Glauber dynamics of the Ising model with mixed couplings in a field on the anisotropic triangular lattice

Every site of the anisotropic triangular lattice (each site has 4 slanted bonds and 2 horizontal bonds) has a spin + or −. A configuration's weight has a factor 4/5 per slanted bond with equal spins, 5/2 per horizontal bond with equal spins and 3 per +. At rate 1 each site is redrawn given the rest. Bound the generator's least nonzero decay rate Δ, for all large periodic systems whose sides are multiples of 6 cells.

All bounds and ranges are rounded outwards (lower limits down, upper ones up). The percentage width comes from the printed bounds.

Dobrushin's bound. A one-site difference between two coupled copies heals at rate 1. It spreads to a neighbour no faster than its influence, the total variation by which it changes that neighbour's law. So Δ ≥ 1 − Σ influence. Throughout, outside neighbours are treated as independent, even if shared or adjacent, which only adds cases. A site's law, as one neighbour (the partner) changes, with one row for each value of its odds:
other neighbours | odds +:− without the partner | P(+) if the partner is +, − | influence (decimals rounded up)
slanted bond (largest only):
slanted +++, horizontal +− | 192:125 | 768/1393, 48/73 | 0.1063
slanted +++, horizontal −− | 768:3125 | 3072/18697, 192/817 | 0.0708
slanted ++−, horizontal +− | 12:5 | 48/73, 3/4 | 27/292
slanted ++−, horizontal −− | 48:125 | 192/817, 12/37 | 0.0894
slanted +−−, horizontal +− | 15:4 | 3/4, 75/91 | 27/364
slanted +−−, horizontal −− | 3:5 | 12/37, 3/7 | 27/259
slanted −−−, horizontal +− | 375:64 | 75/91, 1875/2131 | 0.0557
slanted −−−, horizontal −− | 15:16 | 3/7, 75/139 | 108/973
horizontal bond (largest only):
slanted ++++, horizontal + | 384:125 | 192/217, 768/1393 | 0.3335
slanted ++++, horizontal − | 1536:3125 | 768/1393, 3072/18697 | 0.3871
slanted +++−, horizontal + | 24:5 | 12/13, 48/73 | 252/949
slanted +++−, horizontal − | 96:125 | 48/73, 192/817 | 0.4226
slanted ++−−, horizontal + | 15:2 | 75/79, 3/4 | 63/316
slanted ++−−, horizontal − | 6:5 | 3/4, 12/37 | 63/148
slanted +−−−, horizontal − | 15:8 | 75/91, 3/7 | 36/91
slanted −−−−, horizontal − | 375:128 | 1875/2131, 75/139 | 0.3404
Here 1 − (4·108/973 + 2·63/148) is about −0.30, so it fails.

Pairs. Minus the generator is a sum H of projectors hₓ = 1 − (conditional average over site x), which commute unless adjacent, so H² ≥ H + Σ{h,h′} over bonds. Also {h,h′} ≥ −c(h + h′), with c the two sites' maximal correlation given the rest. The largest distinct values:
bond | their odds without each other | joint weights | c²
slanted | 15:16, 15:16 | [[225,300], [300,256]] | 32400²/(525·556·525·556) = 11664/946729
horizontal | 6:5, 6:5 | [[36,12], [12,25]] | 756²/(48·37·48·37) = 3969/21904
So the largest c on each bond equals the largest influence, and this gains nothing on Dobrushin.

Clusters. A semidefinite program shares the products in H² among the bonds and the connected sets of k sites, so that each set's Σb{h,h′} + Σah is ≥ 0 for every boundary. Then Δ ≥ 1 − Σa, summed over the sets that contain a site.
k | shapes | boundary cases | Δ ≥ (each a constant) | Δ ≥ (each a depends on the neighbours) | unknowns in the latter | seconds
2 | 2 | 133 | fails (≈ −0.30) | fails (≈ −0.022) | 44 | 0.07
3 | 4 | 2394 | fails (≈ −0.18) | 0.0732 | 274 | 5
Without the positive products of non-neighbours, k = 3 gives 0.0224.

Upper bound. Δ ≤ ⟨H²⟩/⟨H⟩ for any test function. Take Σεₓuₓ, with u = 1, −1 on +, − and ε changing sign across slanted bonds only. With dₓ = hₓuₓ, the ratio is 1 + 2Σ_bonds Re(ε*ε′)⟨dd′⟩/Σ_sites |ε|²⟨d²⟩. Each average lies between its extremes over all boundary conditions of a surrounding patch:
patch | ⟨d²⟩ | ⟨dd′⟩ slanted | ⟨dd′⟩ horizontal | Δ ≤
10 sites (0.03 s) | 0.227 to 0.697 | 0.0082 to 0.0473 | −0.253 to −0.05 | 0.810
14 sites (0.06 s) | 0.286 to 0.688 | 0.0106 to 0.0457 | −0.251 to −0.051 | 0.791
20 sites (0.8 s) | 0.305 to 0.647 | 0.0139 to 0.0437 | −0.246 to −0.087 | 0.646
Per cell, the last is 1 + (−4·0.0139 − 2·0.087)/(0.647). So 0.0732 ≤ Δ ≤ 0.646, a width of 89% of the upper bound.